How low can the lattice energy of rigid-ion Zn₂TiO₄ be, over all crystal structures?

Ions are modelled as classical hard spheres with central point charges: Zn²⁺ of radius 0.6 Å, Ti⁴⁺ of radius 0.6 Å and O²⁻ of radius 1.4 Å. Two ions that don't overlap have the energy Z_i Z_j/r, with r in Å, so the unit is e²/(4πε₀ Å), about 14.4 eV. The radii only define a model, which needn't reproduce a real compound. Bound E₀, the infimum of the Ewald energy per formula unit over all periodic arrangements with the composition Zn₂TiO₄, at any density and with any cell.

Bounds are rounded outwards (lower ones down, upper ones up), and the separate crystals' energies up. Gaps come from the printed bounds, as does the final percentage saved, which is rounded up.

Onsager spreads each charge over its ion's surface. By Newton's theorem no pair energy changes, and the total with the self-energies Z²/(2R) is a nonnegative field energy. So E₀ ≥ −(8/0.6 + 16/0.6 + 16/1.4)/2 ≈ −(13.3333 + 26.6667 + 11.4286)/2 ≥ −25.72. Shells of like sign may overlap, since that only lowers their repulsion. So the cations' shells can grow by δ if the anions' shrink by δ. The best δ solves 8/(0.6 + δ)² + 16/(0.6 + δ)² = 16/(1.4 − δ)², and δ = 0.5 gives E₀ ≥ −(8/1.1 + 16/1.1 + 16/0.9)/2 ≈ −(7.2727 + 14.5455 + 17.7778)/2 ≥ −19.80.

The contact distances are Zn–Zn 1.2, Zn–Ti 1.2, Zn–O 2, Ti–Ti 1.2, Ti–O 2, O–O 2.8, and the radius ratios are 0.43 and 0.43. Each structure type (or its antitype) below has its free parameters tuned within a range and is shrunk until ions touch. Only the nearest shells are listed.
type | O around Zn | O around Ti | touching, to 0.5% | volume (Å³) | E, at most
spinel | 6 at 2.08, 2 at 3.60 | 4 at 2.00, 12 at 3.60 | Ti–O | 80.0 | −15.580
K₂NiF₄ (c/a = 2.8) | 1 at 2.00, 4 at 2.58 | 6 at 2.00, 16 at 4.48 | Zn–O, Ti–O | 90.3 | −15.410
The first is Fd-3m (origin choice 1) with a = 8.617, Ti at (0, 0, 0), Zn at (5/8, 5/8, 5/8), O at (0.384, 0.384, 0.384). Separate crystals, 2 ZnO (rock salt type, −3.4951 each) + TiO₂ (rutile type, −9.5309), give −16.521, which is lower.
The spinel type lies 4.22 above the better smearing bound. No shells overlap in it, so all of that is field energy.

More generally, replace each pair energy by a smooth h_ij(r) that is no larger beyond contact. If the matrix of Fourier transforms ĥ_ij(k) is positive semidefinite, the sum of h over all pairs and self-pairs is a sum of squares over k, so E₀ ≥ −[2h_ZnZn(0) + h_TiTi(0) + 4h_OO(0)]/2. A semidefinite program takes h_ij as a Gaussian-smoothed pair energy plus a polynomial in r² times a Gaussian, and interval arithmetic verifies it. Its dual is the relaxed optimum, a set of neighbour shells (uncertified, and counted only above 0.02 neighbours) that no crystal need have. Gaps are relative to the best lattice energy found.
method | O touching Zn | O touching Ti | h_ZnZn(0), h_TiTi(0), h_OO(0) | lower bound | gap | seconds (per Gaussian width)
ionic radii | – | – | 6.667, 26.667, 2.857 | −25.72 | 56% | –
shifted radii | – | – | 3.636, 14.545, 4.444 | −19.80 | 20% | –
degree 3 | 4.68 | 9.35 | 2.840, 11.359, 4.444 | −17.408 | 5.4% | 1.5
degree 7 | 4.21 | 8.42 | 2.7106, 10.8426, 4.4169 | −16.966 | 2.7% | 2.5
degree 15 | 4.14 | 8.29 | 2.730, 10.918, 4.364 | −16.917 | 2.4% | 4.2
degree 23 | 4.14 | 8.29 | 2.7297, 10.9187, 4.3629 | −16.915 | 2.4% | 7.2
So −16.915 ≤ E₀ ≤ −16.521.

nearest shells | relaxed optimum | spinel type
Zn around Zn | 10.2 at 3.23, 1.33 at 3.95 | 6 at 3.05, 12 at 5.28
Ti around Zn | 1.22 at 3.23, 4.78 at 5.35 | 6 at 3.57, 8 at 5.60
O around Zn | 4.14 at 2.00, 8.23 at 3.58 | 6 at 2.08, 2 at 3.60
Ti around Ti | 11.4 at 3.23, 1.33 at 3.95 | 4 at 3.73, 12 at 6.09
O around Ti | 8.29 at 2.00, 16.5 at 3.58 | 4 at 2.00, 12 at 3.60
O around O | 12.4 at 2.80, 10.1 at 4.18 | 3 at 2.83, 6 at 3.05
Without the hard cores between like charges, the bound falls to −17.68, and the optimum has O–O pairs at 2.37.

So forming Zn₂TiO₄ from the separate crystals above can save at most 2.4% of their lattice energy.